Ten impenetrable particles of unequal masses

Point particles of masses 2, 1, 6, 2, 4, 6, 6, 4, 1 and 6 keep that order in a hard box of length 1. H = −Σ(1/mᵢ)∂ᵢ², and ψ vanishes at every contact, so this is a billiard in a 10-simplex. Bound its ground energy E, in units of π².

Bounds are rounded outwards (lower ones down, upper ones up). Percentages come from the printed bounds.

Equal masses m are free fermions with E = 385/m, and adding mass lowers E, so 385/6 ≤ E ≤ 385.

Let s₀, …, s₁₀ be the gaps. Their product φ is positive, and its local energy Hφ/φ, whose minimum is a lower bound (Barta), is 1/(s₀s₁) + 2/(s₁s₂) + 1/(3s₂s₃) + 1/(s₃s₄) + 1/(2s₄s₅) + 1/(3s₅s₆) + 1/(3s₆s₇) + 1/(2s₇s₈) + 2/(s₈s₉) + 1/(3s₉s₁₀). Apply AM–GM with the weights (6, 8, 2, 6, 4, 4, 4, 3, 8, 4)/49. The resulting monomial is least at s = (6, 14, 10, 8, 10, 8, 8, 7, 11, 12, 4)/98, so π²E ≥ 8×49³/(4⁴·6⁶·7⁷·8⁴⁰·10²⁰·11¹¹·12²⁹·14¹⁴·16⁴·24¹²)^(1/49), or E ≥ 85.62.

Dropping the kinetic energy of every (k + 1)-th particle turns it into a wall that may stand anywhere. A block between walls costs e/length², and by Hölder the blocks together cost at least (Σ∛e)³. Unequal blocks are triangles and tetrahedra, certified by finite elements. Their e and all cube roots are rounded down.

k | frozen particles | blocks' masses and e | cost
1 | 1, 3, 5, 7, 9 | (1) 1; (2) 1/2; (6) 1/6; (4) 1/4; (6) 1/6 | (1 + 0.793 + 0.550 + 0.629 + 0.550)³ ≥ 43.68
1 | 2, 4, 6, 8, 10 | (2) 1/2; (6) 1/6; (4) 1/4; (6) 1/6; (1) 1 | (0.793 + 0.550 + 0.629 + 0.550 + 1)³ ≥ 43.68
2 | 1, 4, 7, 10 | (1, 6) 2.475; (4, 6) 1.031; (4, 1) 2.812 | (1.352 + 1.010 + 1.411)³ ≥ 53.71
2 | 2, 5, 8 | (2) 1/2; (6, 2) 1.555; (6, 6) 5/6; (1, 6) 2.475 | (0.793 + 1.158 + 0.941 + 1.352)³ ≥ 76.44
2 | 3, 6, 9 | (2, 1) 3.643; (2, 4) 1.821; (6, 4) 1.031; (6) 1/6 | (1.538 + 1.221 + 1.010 + 0.550)³ ≥ 80.56
3 | 1, 5, 9 | (1, 6, 2) 7.398; (6, 6, 4) 2.713; (6) 1/6 | (1.948 + 1.394 + 0.550)³ ≥ 58.95
3 | 2, 6, 10 | (2) 1/2; (6, 2, 4) 3.962; (6, 4, 1) 5.678 | (0.793 + 1.582 + 1.784)³ ≥ 71.93
3 | 3, 7 | (2, 1) 3.643; (2, 4, 6) 4.058; (4, 1, 6) 5.466 | (1.538 + 1.595 + 1.761)³ ≥ 117.2
3 | 4, 8 | (2, 1, 6) 6.729; (4, 6, 6) 2.713; (1, 6) 2.475 | (1.887 + 1.394 + 1.352)³ ≥ 99.44

Each particle moves in k of its k + 1 rows, so E ≥ 43.68 + 43.68 ≥ 87.36, E ≥ (53.71 + 76.44 + 80.56)/2 ≥ 105.3 and E ≥ (58.95 + 71.93 + 117.2 + 99.44)/3 ≥ 115.8. From above, try Πsᵃ, with a power a for each gap.

gap | adjacent Σ1/m | a | Σ(1/m)/(2a − 1) | mean s
s₀ | 1/2 | 5/4 | 1/3 | 3.5/43.5 = 0.080
s₁ | 1/2 + 1 = 3/2 | 2 | 1/2 | 5/43.5 = 0.115
s₂ | 1 + 1/6 = 7/6 | 7/4 | 7/15 | 4.5/43.5 = 0.103
s₃ | 1/6 + 1/2 = 2/3 | 3/2 | 1/3 | 4/43.5 = 0.092
s₄ | 1/2 + 1/4 = 3/4 | 3/2 | 3/8 | 4/43.5 = 0.092
s₅ | 1/4 + 1/6 = 5/12 | 5/4 | 5/18 | 3.5/43.5 = 0.080
s₆ | 1/6 + 1/6 = 1/3 | 5/4 | 2/9 | 3.5/43.5 = 0.080
s₇ | 1/6 + 1/4 = 5/12 | 5/4 | 5/18 | 3.5/43.5 = 0.080
s₈ | 1/4 + 1 = 5/4 | 7/4 | 1/2 | 4.5/43.5 = 0.103
s₉ | 1 + 1/6 = 7/6 | 7/4 | 7/15 | 4.5/43.5 = 0.103
s₁₀ | 1/6 | 1 | 1/6 | 3/43.5 = 0.069

With Σ(2a + 1) = 43.5 and the fourth column's sum, Dirichlet's integral gives π²E ≤ 42.5×41.5×(1411/360)/4. A polynomial factor improves on it:

degree | terms | E ≤ | excess over 117.2 | time
0 | 1 | 175.2 | 49% | 8 ms
1 | 11 | 172.3 | 47% | 8 ms
2 | 66 | 158.5 | 35% | 20 ms
3 | 286 | 154.8 | 32% | 0.2 s

So 117.2 ≤ E ≤ 154.8, where the lower bound is the cost of freezing particles 3 and 7, since each row is a bound by itself. The last trial state has the mean gaps (0.082, 0.120, 0.109, 0.091, 0.093, 0.077, 0.073, 0.078, 0.110, 0.108, 0.059).